Ising model on the triangular lattice, with J₁, J₃, J₄ and J₆

The infinite triangular lattice consists of the integer points (x, y), with metric R² = x² + xy + y². Each site has a spin σ = ±1, and H = Σ J σᵢσⱼ, counting each pair once, with couplings labelled by symmetry class.

class | R² | example | pairs per site
1 | 1 | (0,0) to (1,0) | 3
3 | 4 | (0,0) to (2,0) | 3
4 | 7 | (0,0) to (2,1) | 6
6 | 12 | (0,0) to (2,2) | 3

Bound the ground-state energy per site, E₀, for (J₁, J₃, J₄, J₆) = (−5, 3, 1, −1), (−10, 1, 1, 1), (−5, 4, 5, 3), (20, −4, −3, 2), (3, 2, −1, 1), (5, 1, 1, −1), (4, 1, −4, −1) and (5, −1, 1, 2).

With spatial averages C = ⟨σᵢσⱼ⟩, the energy per site is E = 3J₁C₁ + 3J₃C₃ + 6J₄C₄ + 3J₆C₆. An inequality that holds in every state of a small cluster can be averaged over all the cluster's symmetry images. That makes it a linear constraint on these moments in any configuration, periodic or not. Below, a, b, c, … are the values on a cluster's sites, in order, and brackets give the classes of their pairs. Each step adds a constraint that the last optimum violates, and minimizes E again. The steps were picked from a wider search, with the final certificate known.

For (−5, 3, 1, −1), E = −15C₁ + 9C₃ + 6C₄ − 3C₆. Term by term, E ≥ −33 at the moments (C₁, C₃, C₄, C₆) = (1, −1, −1, 1).
On the straight row a (0,0), b (1,0), c (2,0) [ab, bc in class 1; ac in 3], ⟨(a−b+c)²⟩ = 3 − 4C₁ + 2C₃ ≥ 1, as the sum is odd, so L₁ = 1 − 2C₁ + C₃ ≥ 0. It was −2 at the last optimum; now linear programming gives E ≥ −18 at (0, −1, −1, 1).
On the equilateral triangle a (3,0), b (0,1), c (1,3) [all pairs in class 4], (a+b+c)² ≥ 1 gives L₂ = 1 + 3C₄ ≥ 0. It was −2; now E ≥ −14 at (0, −1, −1/3, 1).
On (0,0), (1,0), (2,2) [ab in 1; bc in 4; ac in 6], (b+c−a)² ≥ 1 gives L₃ = 1 − C₁ + C₄ − C₆ ≥ 0. It was −1/3; now E ≥ −13 at (0, −1, −1/3, 2/3).
On (0,0), (2,0), (0,2) [all pairs in class 3], (a+b+c)² ≥ 1 gives L₄ = 1 + 3C₃ ≥ 0. It was −2; now E ≥ −11 at (1/3, −1/3, −1/3, 1/3).
The certificate is E + 11 = 6L₁ + L₂ + 3L₃ + L₄, in which no term is negative. From above, a search of periodic cells suggests σ = −1 only where x − y ≡ 0, 1, 2, 3 mod 8 (8-site cell). Per cell 8 of 24, 16 of 24, 32 of 48 and 8 of 24 pairs are antiparallel, which matches the optimum, so E₀ = −11.
Relative to the ordering energy (a uniformly random configuration’s energy minus this one’s), 11, the gap went 200%, 64%, 27%, 18%, 0, and dropping one constraint reopens it to 73% (L₁), 18% (L₂), 18% (L₃) or 18% (L₄). For general couplings the multipliers are (3J₆ − 3J₁)/2 on L₁, 2J₄ + J₆ on L₂, −3J₆ on L₃ and (J₁ + 2J₃ − J₆)/2 on L₄. Varying J₆ alone, the proof holds for −2 ≤ J₆ ≤ 0. Above 0 the structure is beaten by σ = −1 only where y ≡ 0, 1 mod 4 (4-site cell), with moments (1/3, −1/3, −1/3, −1/3).

For (−10, 1, 1, 1), E = −30C₁ + 3C₃ + 6C₄ + 3C₆. With L₁ to L₄, E ≥ −32 at (1, 1, −1/3, −1).
On (0,0), (0,1), (2,1) [ab in 1; bc in 3; ac in 4], (a−b+c)² ≥ 1 gives L₅ = 1 − C₁ − C₃ + C₄ ≥ 0. It was −4/3; now E ≥ −24 at (1, 1, 1, −1).
On the sites of L₃, (a−b+c)² ≥ 1 gives L₆ = 1 − C₁ − C₄ + C₆ ≥ 0. It was −2; now E ≥ −62/3 at (5/9, 1/9, −1/3, −7/9).
On (2,−2), (−2,0), (0,2) [all pairs in class 6], (a+b+c)² ≥ 1 gives L₇ = 1 + 3C₆ ≥ 0. It was −4/3; now E ≥ −20 at (2/3, 1/3, 0, −1/3).
The certificate is E + 20 = (21/2)L₁ + (15/2)L₅ + (3/2)L₆ + (1/2)L₇. Take σ = −1 only where y ≡ 0, 1, 2, 3 mod 8 (8-site cell). Per cell 4 of 24, 8 of 24, 24 of 48 and 16 of 24 pairs are antiparallel, which matches the optimum, so E₀ = −20.
Relative to the ordering energy, 20, the gap went 60%, 20%, 3.3%, 0, and dropping one constraint reopens it to 70% (L₁), 50% (L₅), 10% (L₆) or 3.3% (L₇). The simpler choice of σ = −1 only where y ≡ 0, 1, 2 mod 6 (6-site cell) has moments (5/9, 1/9, −1/3, −1/3), so the certificate's nonzero term is L₆ = 4/9, and it lies (3/2)·(4/9) = 2/3 above the lower bound.

For (−5, 4, 5, 3), E = −15C₁ + 12C₃ + 30C₄ + 9C₆. With L₁ to L₇, E ≥ −22 at (1/3, −1/3, −1/3, −1/3).
The certificate is E + 22 = (15/2)L₁ + 10L₂ + (3/2)L₄ + 3L₇. Take σ = −1 only where y ≡ 0, 1 mod 4 (4-site cell). Per cell 4 of 12, 8 of 12, 16 of 24 and 8 of 12 pairs are antiparallel, which matches the optimum, so E₀ = −22.
Relative to the ordering energy, 22, dropping one constraint reopens the gap to 45% (L₁), 91% (L₂), 14% (L₄) or 27% (L₇). As C₁ = 1/3 − (1/2)L₁ + (1/6)L₄, any configuration within ε of E₀ has 1/3 − (1/15)ε ≤ C₁ ≤ 1/3 + (1/9)ε.

For (20, −4, −3, 2), E = 60C₁ − 12C₃ − 18C₄ + 6C₆. With L₁ to L₇, E ≥ −92 at (−1, 1, 1, −1/3).
On (0,0), (1,0), (0,1) [all pairs in class 1], (a+b+c)² ≥ 1 gives L₈ = 1 + 3C₁ ≥ 0. It was −2; now E ≥ −52 at (−1/3, 1, 1, −1/3).
On (−2,0), (0,0), (0,2) [ab, bc in 3; ac in 6], (a−b+c)² ≥ 1 gives L₉ = 1 − 2C₃ + C₆ ≥ 0. It was −4/3; now E ≥ −44 at (−1/3, 1, 1, 1).
On (0,0), (2,1), (1,2) [bc in 1; ab, ac in 4], (b+c−a)² ≥ 1 gives L₁₀ = 1 + C₁ − 2C₄ ≥ 0. It was −4/3; now E ≥ −32 at (−1/3, 1, 1/3, 1).
On a (0,−1), b (1,0), c (2,0), d (0,1), e (1,1) [bc, bd, be, ce, de in 1; ab, cd in a further class 2, with R² = 3; ad in 3; ac, ae in 4], ⟨(b+c+d+e−a)²⟩ = 5 + 10C₁ − 2C₃ − 4C₄ ≥ 1, so L₁₁ = 2 + 5C₁ − C₃ − 2C₄ ≥ 0. It was −4/3; now E ≥ −26 at (−1/3, 1/3, 0, −1/3).
The certificate is E + 26 = (3/2)L₇ + 5L₈ + (3/2)L₉ + 9L₁₁. Take σ = −1 only where 3x − y ≡ 0, 1, 2, 3 mod 8 (8-site cell). Per cell 16 of 24, 8 of 24, 24 of 48 and 16 of 24 pairs are antiparallel, which matches the optimum, so E₀ = −26.
Relative to the ordering energy, 26, the gap went 254%, 100%, 69%, 23%, 0, and dropping one constraint reopens it to 12% (L₇), 7.7% (L₈), 7.7% (L₉) or 23% (L₁₁). For general couplings the multipliers are (J₃ − J₄ + 2J₆)/2 on L₇, J₁ + 5J₄ on L₈, (3J₄ − 3J₃)/2 on L₉ and −3J₄ on L₁₁. Varying J₆ alone, the proof holds for J₆ ≥ 1/2. Below 1/2 the structure is beaten by σ = −1 only where y ≡ 0 mod 2 (2-site cell), with moments (−1/3, 1, −1/3, 1).

For (3, 2, −1, 1), E = 9C₁ + 6C₃ − 6C₄ + 3C₆. With L₁ to L₁₁, E ≥ −8 at (−1/3, −1/3, 1/3, −1/3).
The certificate is E + 8 = 2L₄ + L₇ + 2L₈ + 3L₁₀. Take σ = −1 only where x − y ≡ 0, 1 mod 4 (4-site cell). Per cell 8 of 12, 8 of 12, 8 of 24 and 8 of 12 pairs are antiparallel, which matches the optimum, so E₀ = −8.
Relative to the ordering energy, 8, dropping one constraint reopens the gap to 50% (L₄), 25% (L₇) or 14% (L₁₀). Dropping just L₈ costs nothing. The simpler choice of σ = −1 only where x − y ≡ 0 mod 3 (3-site √3×√3 cell) has moments (−1/3, −1/3, −1/3, 1), so the certificate's nonzero terms are L₇ = 4 and L₁₀ = 4/3, and it lies 4 + 3·(4/3) = 8 above the lower bound.

For (5, 1, 1, −1), E = 15C₁ + 3C₃ + 6C₄ − 3C₆. With L₁ to L₁₁, E ≥ −11 at (−1/3, −1/3, −1/3, 1).
The certificate is E + 11 = 2L₂ + L₄ + 5L₈ + 3(1 − C₆). Take σ = −1 only where x − y ≡ 0 mod 3 (3-site √3×√3 cell). Per cell 6 of 9, 6 of 9, 12 of 18 and 0 of 9 pairs are antiparallel, which matches the optimum, so E₀ = −11.
Relative to the ordering energy, 11, dropping one constraint reopens the gap to 18% (L₂), 18% (L₄) or 36% (L₈). For general couplings the multipliers are 2J₄ on L₂, J₃ on L₄, J₁ on L₈ and −3J₆ on (1 − C₆). Varying J₃ alone, the proof holds for J₃ ≥ 0. Below 0 the structure is beaten by σ = −1 only where y ≡ 0 mod 2 (2-site cell), with moments (−1/3, 1, −1/3, 1).

For (4, 1, −4, −1), E = 12C₁ + 3C₃ − 24C₄ − 3C₆. With L₁ to L₁₁, E ≥ −16 at (−1/3, −1/3, 1/3, 1).
On the sites of L₃, (a+b−c)² ≥ 1 gives L₁₂ = 1 + C₁ − C₄ − C₆ ≥ 0. It was −2/3; now E ≥ −15 at (1/3, −1/3, 2/3, 2/3).
On the sites of L₅, (b+c−a)² ≥ 1 gives L₁₃ = 1 − C₁ + C₃ − C₄ ≥ 0. It was −1/3; now E ≥ −44/3 at (1/9, −1/3, 5/9, 5/9).
On a (0,0), b (1,0), c (2,0), d (0,1), e (1,1), f (2,1), g (0,2), k (1,2) [ab, ad, bc, bd, be, ce, cf, de, dg, ef, eg, ek, fk, gk in 1; ae, bf, bg, cd, ck, dk, fg in 2; ac, ag, bk, cg, df in 3; af, ak in 4], ⟨(2a−b+c−d+e−f+g−k)²⟩ = 11 − 16C₁ + 14C₃ − 8C₄ ≥ 1, so L₁₄ = 5 − 8C₁ + 7C₃ − 4C₄ ≥ 0. It was −4/9; now E ≥ −73/5 at (1/15, −1/3, 8/15, 8/15).
On (1,0), (3,1), (0,2) [ac in 2; ab, bc in 4], (a−b+c)² ≥ 1 gives 1 − 2C₄ + C₂ ≥ 0. On a (0,0), b (1,0), c (2,0), d (−1,2), e (1,2) [ab, bc in 1; ad, ce in 2; ac, bd, be, de in 3; ae, cd in 4], ⟨(b+d+e−a−c)²⟩ = 5 − 4C₁ + 8C₃ − 4C₄ − 4C₂ ≥ 1, so 1 − C₁ + 2C₃ − C₄ − C₂ ≥ 0. Adding these two cancels C₂ and leaves L₁₅ = 2 − C₁ + 2C₃ − 3C₄ ≥ 0. It was −1/3; now E ≥ −72/5 at (−1/15, −1/3, 7/15, 7/15).
The certificate is E + 72/5 = (3/5)L₄ + (48/5)L₁₀ + 3L₁₂ + (3/5)L₁₅. Take σ = −1 only where x − y ≡ 0, 1 mod 5 (5-site cell). Per cell 8 of 15, 10 of 15, 8 of 30 and 4 of 15 pairs are antiparallel, which matches the optimum, so E₀ = −72/5.
Relative to the ordering energy, 72/5, the gap went 11%, 4.2%, 1.9%, 1.4%, 0, and dropping one constraint reopens it to 4.2% (L₄), 48% (L₁₀), 11% (L₁₂) or 1.4% (L₁₅). As C₆ = 7/15 + (2/15)L₄ + (4/5)L₁₀ − L₁₂ − (1/5)L₁₅, any configuration within ε of E₀ has 7/15 − (1/3)ε ≤ C₆ ≤ 7/15 + (2/9)ε.

For (5, −1, 1, 2), E = 15C₁ − 3C₃ + 6C₄ + 6C₆. With L₁ to L₁₅, E ≥ −10 at (−1/3, 1/3, −1/3, −1/3).
On a (0,−2), b (0,0), c (1,0), d (2,0), e (−2,2) [bc, cd in 1; ab, bd, be in 3; ac, ce in 4; ad, ae, de in 6], ⟨(a−b+c+d+e)²⟩ = 5 − 6C₃ + 4C₄ + 6C₆ ≥ 1, so L₁₆ = 2 − 3C₃ + 2C₄ + 3C₆ ≥ 0. It was −2/3; now E ≥ −28/3 at (−1/3, 1/9, −1/3, −1/3).
On a (0,0), b (2,0), c (1,1), d (0,2), e (2,2) [bc, cd in 1; ac, ce in 2; ab, ad, bd, be, de in 3; ae in 6], ⟨(b+c+d−a−e)²⟩ = 5 + 4C₁ − 6C₃ + 2C₆ − 4C₂ ≥ 1, so 2 + 2C₁ − 3C₃ + C₆ − 2C₂ ≥ 0. On a (3,−2), b (−1,0), c (0,0), d (1,1), e (1,2) [bc, de in 1; cd in 2; ac, ad, bd, ce in 4; ab, ae, be in 6], ⟨(a+b+c+d+e)²⟩ = 5 + 4C₁ + 8C₄ + 6C₆ + 2C₂ ≥ 1, so 2 + 2C₁ + 4C₄ + 3C₆ + C₂ ≥ 0. Adding these two with weights 1 and 2 cancels C₂ and leaves L₁₇ = 6 + 6C₁ − 3C₃ + 8C₄ + 7C₆ ≥ 0. It was −4/3; now E ≥ −76/9 at (−1/3, 7/27, −1/9, −1/3).
On a (0,0), b (1,0), c (2,0), d (0,1), e (1,1), f (2,1), g (0,2), k (1,2), l (2,2), add these lines, whose means follow the arrows:
  2(ce + eg) + ab + ad + bd + be + de + ef + ek + fk + fl + kl → 14C₁
  2cg + bk + df − 2(ac + ag + cl + gl) → −4C₃
  af + ak + bl + dl → 4C₄
  3al → 3C₆
  bf + dk − (ae + el) → 0, in class 2
Over 2⁹ states the least sum is −7, so L₁₈ = 7 + 14C₁ − 4C₃ + 4C₄ + 3C₆ ≥ 0. It was −4/27; now E ≥ −42/5 at (−1/3, 1/5, −2/15, −1/3).
The certificate is E + 42/5 = (3/10)L₇ + (12/5)L₈ + (3/5)L₁₇ + (3/10)L₁₈. Take σ = −1 only where 3x − y ≡ 0, 1, 2, 3, 7, 8, 9, 14, 15, 16 mod 20 (20-site cell). Per cell 40 of 60, 24 of 60, 68 of 120 and 40 of 60 pairs are antiparallel, which matches the optimum, so E₀ = −42/5.
Relative to the ordering energy, 42/5, the gap went 19%, 11%, 0.53%, 0, and dropping one constraint reopens it to 2.0% (L₇), 10% (L₈), 7.1% (L₁₇) or 0.53% (L₁₈). For general couplings the multipliers are (10J₆ − 2J₃ − 19J₄)/10 on L₇, (5J₁ + 22J₃ + 9J₄)/5 on L₈, (3J₃ + 6J₄)/5 on L₁₇ and (−12J₃ − 9J₄)/10 on L₁₈. Varying J₄ alone, the proof holds for 1/2 ≤ J₄ ≤ 22/19. Below 1/2 the structure is beaten by σ = −1 only where 3x − y ≡ 0, 1, 2, 3 mod 8 (8-site cell), with moments (−1/3, 1/3, 0, −1/3).

The searches whose results were kept took 1 s.